Ground-space overlaps and the gap of a 5-state chain with a matrix-product ground state

On an infinite chain with the states |0⟩, |1⟩, |2⟩, |3⟩, |4⟩, Ω has amplitudes ⋯A(s₁)A(s₂)⋯, where
A(0) = [[0,0,1], [0,1,0], [0,0,2]]
A(1) = [[0,3,0], [2,0,0], [0,2,0]]
A(2) = [[1,0,−3], [0,0,0], [−2,0,0]]
A(3) = [[2,0,1], [0,−2,0], [0,0,−3]]
A(4) = [[0,0,0], [1,0,3], [0,2,0]]
In H = Σhᵢ, each h projects 2 adjacent sites on the kernel of their density matrix in Ω. Bound the bulk gap Δ.

All bounds are rounded outwards (lower ones down, upper ones up). Percentages come from the printed bounds.

The entries of A(s₁)A(s₂) give the 2-site states that occur in Ω:
(1,1): −2|02⟩ + 6|11⟩ + 3|14⟩ + 7|22⟩ + 2|23⟩ + 4|33⟩
(1,2): 2|01⟩ + 2|04⟩ + 3|10⟩ − 6|13⟩ − 3|21⟩ − 6|24⟩ + 8|31⟩ + 2|34⟩
(1,3): 2|00⟩ − 3|03⟩ + 9|14⟩ − 5|20⟩ − 3|22⟩ + 10|23⟩ + 4|30⟩ − 6|32⟩ − |33⟩
(2,1): 2|01⟩ + |04⟩ + 2|12⟩ + 4|13⟩ − 4|31⟩ − 2|34⟩ − 5|42⟩ + 2|43⟩
(2,2): |00⟩ − 2|03⟩ + 6|11⟩ − 2|30⟩ + 4|33⟩ + 9|41⟩ + 6|44⟩
(2,3): 3|04⟩ + 2|10⟩ − 6|12⟩ + 2|13⟩ − 6|34⟩ + 7|40⟩ − 3|42⟩ − 8|43⟩
(3,1): −4|02⟩ + 4|11⟩ + 2|14⟩ − 2|22⟩ − 4|23⟩ + 6|32⟩ + 4|41⟩ + 2|44⟩
(3,2): 4|01⟩ + 4|04⟩ + 2|10⟩ − 4|13⟩ − 6|21⟩ − 6|31⟩ − 6|34⟩ + 2|40⟩ − 4|43⟩
(3,3): 4|00⟩ − 6|03⟩ + 6|14⟩ − 2|20⟩ + 6|22⟩ − 2|23⟩ − 6|30⟩ + 9|33⟩ + 6|44⟩
They span 9 of 25 dimensions. Products of length 2 span all 3×3 matrices and 3 sites have exactly 9 zero-energy states. So on any longer stretch those differ only by their end indices, and Ω is the infinite chain's only one.

Lower bounds. Let εₘ be the least nonzero level of m consecutive terms with open ends. Terms more than 1 apart commute, so their products are ≥ 0, and ‖h‖ ≤ 1. Squaring the block and adding its translates, as Knabe did, then gives Δ ≥ (mεₘ − 1)/(m − 1), which no length below makes positive. A semidefinite program also looks for a γ for which H² − γH splits into positive m-term pieces and positive distant products, so Δ ≥ γ.
m | largest matrix | εₘ ≥ | unknowns in the program | γ | seconds
2 | 63 | 0.0738 | 72 | fails (≈ −0.53) | 0.08
3 | 313 | 0.0715 | – | not run | 0.1

The transfer map E(X) = ΣA(s)XA(s)ᵀ is [[5,−1,9,−1,11], [−2,−6,6,6,−1], [5,3,5,3,9], [−2,6,6,−6,−1], [4,0,8,0,13]] on X₁₁,X₁₃,X₂₂,X₃₁,X₃₃ and [[−4,6,0,−1], [6,−4,−1,0], [6,0,8,6], [0,6,6,8]] on X₁₂,X₂₁,X₂₃,X₃₂. From (x + 12)(x² + 8x − 26)(x² − 16x + 34)(x⁴ − 23x³ − 46x² + 1004x − 1488) = 0 its top eigenvalue is λ = 23.24, with left eigenvector L = [[1,0,0.1815], [0,1.739,0], [0.1815,0,2.567]] and right R = [[1,0,0.07703], [0,0.8011,0], [0.07703,0,1.017]]. The next in modulus is 13.5, so the correlation length is 1.84.

Inner products of n-site ground states are entries of Eⁿ, here block by block:
E²: [[118,22,166,22,281], [16,92,4,−52,19], [74,10,178,10,211], [16,−52,4,92,19], [112,20,180,20,285]]; [[52,−54,−12,−4], [−54,52,−4,−12], [24,72,100,90], [72,24,90,100]]
E³: [[2456,380,4404,380,6401], [96,−868,556,860,419], [2064,460,3364,460,5139], [96,860,556,−868,419], [2520,428,4428,428,6517]]; [[−604,504,−66,−156], [504,−604,−156,−66], [936,396,1268,1296], [396,936,1296,1268]]
They fix δ = ‖G_XY G_YZ − G_XYZ‖, where G projects on the zero-energy states of adjacent stretches X, Y, Z. Following Fannes, Nachtergaele and Werner, cover the chain by blocks XY of m terms, s = |X| = |Z| sites apart. Each is at least εₘ(1 − G), and those projectors add up to an operator with gap at least 1 − 2δ. Averaging over the s placements gives Δ ≥ (s/m)εₘ(1 − 2δ):
2+1+2 sites: δ ≤ 0.808, no bound
2+2+2 sites: δ ≤ 0.43, Δ ≥ (2/3)·0.0715·0.14 ≥ 0.00667
Nachtergaele's martingale method instead sorts an excitation by the leftmost site Z at which it leaves the ground space. If YZ has n sites and m terms, X is infinite and δ√n < 1, then Δ ≥ εₘ(1 − δ√n)²/m:
∞+2+1 sites: δ ≤ 0.448, δ√3 ≤ 0.776, Δ ≥ 0.0738·0.224²/2 ≥ 0.00185
∞+3+1 sites: δ ≤ 0.259, δ√4 ≤ 0.518, Δ ≥ 0.0715·0.482²/3 ≥ 0.00553

One site has density matrix [[0.116,0,−0.0417,−0.149,0], [0,0.206,0,0,0.114], [−0.0417,0,0.166,0.00527,0], [−0.149,0,0.00527,0.283,0], [0,0.114,0,0,0.228]], whose diagonal entries add up to 1 before rounding. A single mode Σₓe^(ikx)(Oₓ − ⟨O⟩)Ω is orthogonal to Ω, so Δ is at most its energy f/S, where f and S are the Fourier sums over all x of ⟨O₀†HOₓ⟩ and of the connected Cₓ = ⟨O₀†Oₓ⟩. Cₓ and S come from unrounded values. The 9 best distinct bounds from the |s⟩⟨t|, with k the best multiple of π/2 or π/3 for each O:
O | ⟨O⟩ | C₀, C₁, C₂ | f | k | S | Δ ≤
|1⟩⟨0| | 0 | 0.116, 0.00888, 0.00438 | 0.09616 − 0.004007 cos k | 0 | 0.1576 | 0.585
|1⟩⟨1| | 0.206 | 0.164, 0.00741, 0.00677 | 0.1453 − 0.008176 cos k | 0 | 0.1917 | 0.716
|1⟩⟨4| | 0.114 | 0.215, −0.00281, 0.00647 | 0.1761 + 0.01249 cos k | π | 0.2431 | 0.674
|2⟩⟨0| | −0.0417 | 0.114, −0.000746, 0.00348 | 0.113 + 0.0272 cos k | π | 0.131 | 0.655
|2⟩⟨3| | 0.00527 | 0.283, −0.0443, 0.0269 | 0.2736 + 0.02720 cos k | π | 0.4815 | 0.512
|3⟩⟨2| | 0.00527 | 0.166, −0.0443, 0.0269 | 0.1718 − 0.007709 cos k | π | 0.3642 | 0.493
|3⟩⟨4| | 0 | 0.228, 0.0466, 0.0282 | 0.217 + 0.0184 cos k | 0 | 0.453 | 0.520
|4⟩⟨0| | 0 | 0.116, 0.0203, 0.0160 | 0.1175 − 0.001123 cos k | 0 | 0.2345 | 0.497
|4⟩⟨3| | 0 | 0.283, 0.0466, 0.0282 | 0.289 + 0.00228 cos k | 0 | 0.508 | 0.574
Optimizing a plane wave of one tensor that replaces the A's on 1, 2, 3 sites (36, 180, 900 parameters, 8 s) gives Δ ≤ 0.0549, 0.0441, 0.0423 at k = 0.

So 0.00667 ≤ Δ ≤ 0.0423, a width of 84% of the upper bound. Overlapping blocks reach 16% of the upper bound, and the martingale method 13%.